Enclosing the natural occupation numbers of 1,10-phenanthroline

1,10-Phenanthroline, C₁₂H₈N₂, has the SMILES c1cnc2c(c1)ccc1cccnc12, whose order numbers its heavy atoms. It is held planar, with these (y, z) in Å and their images under y → −y: C1 (3.48, 0.54), C2 (2.70, 1.71), N3 (1.38, 1.73), C4 (0.73, 0.54), C5 (1.42, −0.71), C6 (2.83, −0.68), C7 (0.68, −1.94). Hydrogens lie on the outer bisectors, with C–H = 1.09 Å. Ĥ is the Coulomb Hamiltonian of 6 of its 14 valence π electrons (88 electrons in all are frozen) in 10 orbitals: π₅² π₆² π₇² of Hartree–Fock (RHF) in 6-31G, and the 7 virtual π combinations closest to the STO-3G space. Its rounded integrals define a finite-basis problem, not the continuum one. Energies are in mEh, with totals counted from E(RHF) = −567.760 Eh. The Fock levels are π₅ −390 (15% each on N13 and N3), π₆ −319 (18% each on C1 and C11), π₇ −303 (19% each on C7 and C8), π₈ 144 (15% each on C7 and C8), π₉ 150 (14% each on C1 and C11), π₁₀ 223 (16% each on C12 and C2), π₁₁ 260 (19% each on C14 and C4), π₁₂ 326 (22% each on C7 and C8), π₁₃ 417 and π₁₄ 501 (13% each on C14 and C4). Percentages are uncertified weights of orbitals on atoms and, below, of vectors in excitations i → a of the RHF determinant (only the largest are listed).

ψ is the lowest of 2510 ¹A₁ states (in C₂v), and n₁ ≥ … ≥ n₁₀ are the eigenvalues of its spin-summed one-electron density matrix. Given sharp floors L under its energy and β under the next level, bound them from the energies E and occupations of trial states φ: configuration interaction truncated by excitation rank. Bounds are rounded outwards. Widths are taken from the printed bounds; other table entries, intermediate steps and diagnostics use unrounded values.

As an exception, sums of occupations come from their rounded bounds. The margin (±) from Weyl's inequality is rounded up.

The second ¹A₁ level (48% π₇ → π₉), rounded down, is β = 204. A verified Cholesky factorization of Ĥ − β plus a rank-one term proves that only ψ lies below it (this step needs the whole matrix, and is not timed below). A converged Temple bound gives L ≈ −44.5494. By Eckart, the angle between φ and ψ has sin²θ ≤ (E − L)/(β − L). Half of any orbital's occupation is a probability, sin²α, and no measurement separates two states by more than their angle, so α moves by at most θ. By min–max this holds for each n_k.

CISD lies 2.1134 above L, so θ ≤ arcsin √(2.1134/248.549) ≈ 0.09235. Its n₄ = 0.0308 has α = 0.1245, so ψ's lies between 2 sin²(0.1245 − θ) and 2 sin²(0.1245 + θ), in [0.002, 0.093]. Its n₃ = 1.9614 has α = 1.4315, so ψ's lies between 2 sin²(1.4315 − θ) and 2 sin²(1.4315 + θ), in [1.894, 1.996]. Weyl's inequality with the trace distance gives only n₄ = 0.0308 ± 0.185, which does not even prove it positive. The last column divides by the uncertified true n₄ = 0.0355.
φ | dimension | ms to find φ | E − L | θ ≤ | true θ (uncertified) | n₃ of φ | of ψ | n₄ of φ | of ψ | width/n₄
RHF | 1 | <0.1 | 44.5 | 0.438 | 0.23 | 2 | [1.641, 2] | 0 | [0, 0.359] | 10
CISD | 133 | 0.8 | 2.11 | 0.0924 | 0.040 | 1.9614 | [1.894, 1.996] | 0.0308 | [0.002, 0.093] | 2.6
CISDT | 600 | 15 | 1.17 | 0.0687 | 0.028 | 1.9591 | [1.911, 1.989] | 0.0326 | [0.007, 0.077] | 2.0
CISDTQ | 1518 | 260 | 0.0264 | 0.0104 | 0.0035 | 1.9558 | [1.949, 1.962] | 0.0355 | [0.030, 0.042] | 0.34
CISDTQ5 | 2256 | 910 | 0.00593 | 0.00489 | 0.0016 | 1.9558 | [1.9528, 1.9586] | 0.0355 | [0.0329, 0.0382] | 0.15

With CISDTQ5's θ ≤ 0.00489:
occupation | φ's natural orbital | in φ | α | in ψ
n₁ | 88% π₅ | 1.9703 | 1.4486 | [1.9678, 1.9727]
n₂ | 88% π₆ | 1.9638 | 1.4358 | [1.9611, 1.9664]
n₃ | 100% π₇ | 1.9558 | 1.4215 | [1.9528, 1.9586]
n₄ | 100% π₈ | 0.0355 | 0.1337 | [0.0329, 0.0382]
n₅ | 82% π₉ | 0.0290 | 0.1208 | [0.0267, 0.0315]
n₆ | 83% π₁₀ | 0.0216 | 0.1041 | [0.0196, 0.0237]
n₇ | 96% π₁₁ | 0.0121 | 0.0780 | [0.0106, 0.0138]
n₈ | 90% π₁₂ | 0.0079 | 0.0627 | [0.0066, 0.0092]
n₉ | 99% π₁₃ | 0.0024 | 0.0347 | [0.0017, 0.0032]
n₁₀ | 91% π₁₄ | 0.0016 | 0.0284 | [0.0011, 0.0023]

The weak occupations, from n₄ on, add up to [0.099, 0.122], while 6 less the others gives [0.102, 0.119]. Between 0.02 and 1.98, a common rule for choosing active orbitals, lie n₁ to n₅, and n₆ remains undecided. Lowering L by 0.1 would widen n₄ to [0.025, 0.048], by 1 to [0.009, 0.077] and by 10 to [0, 0.213].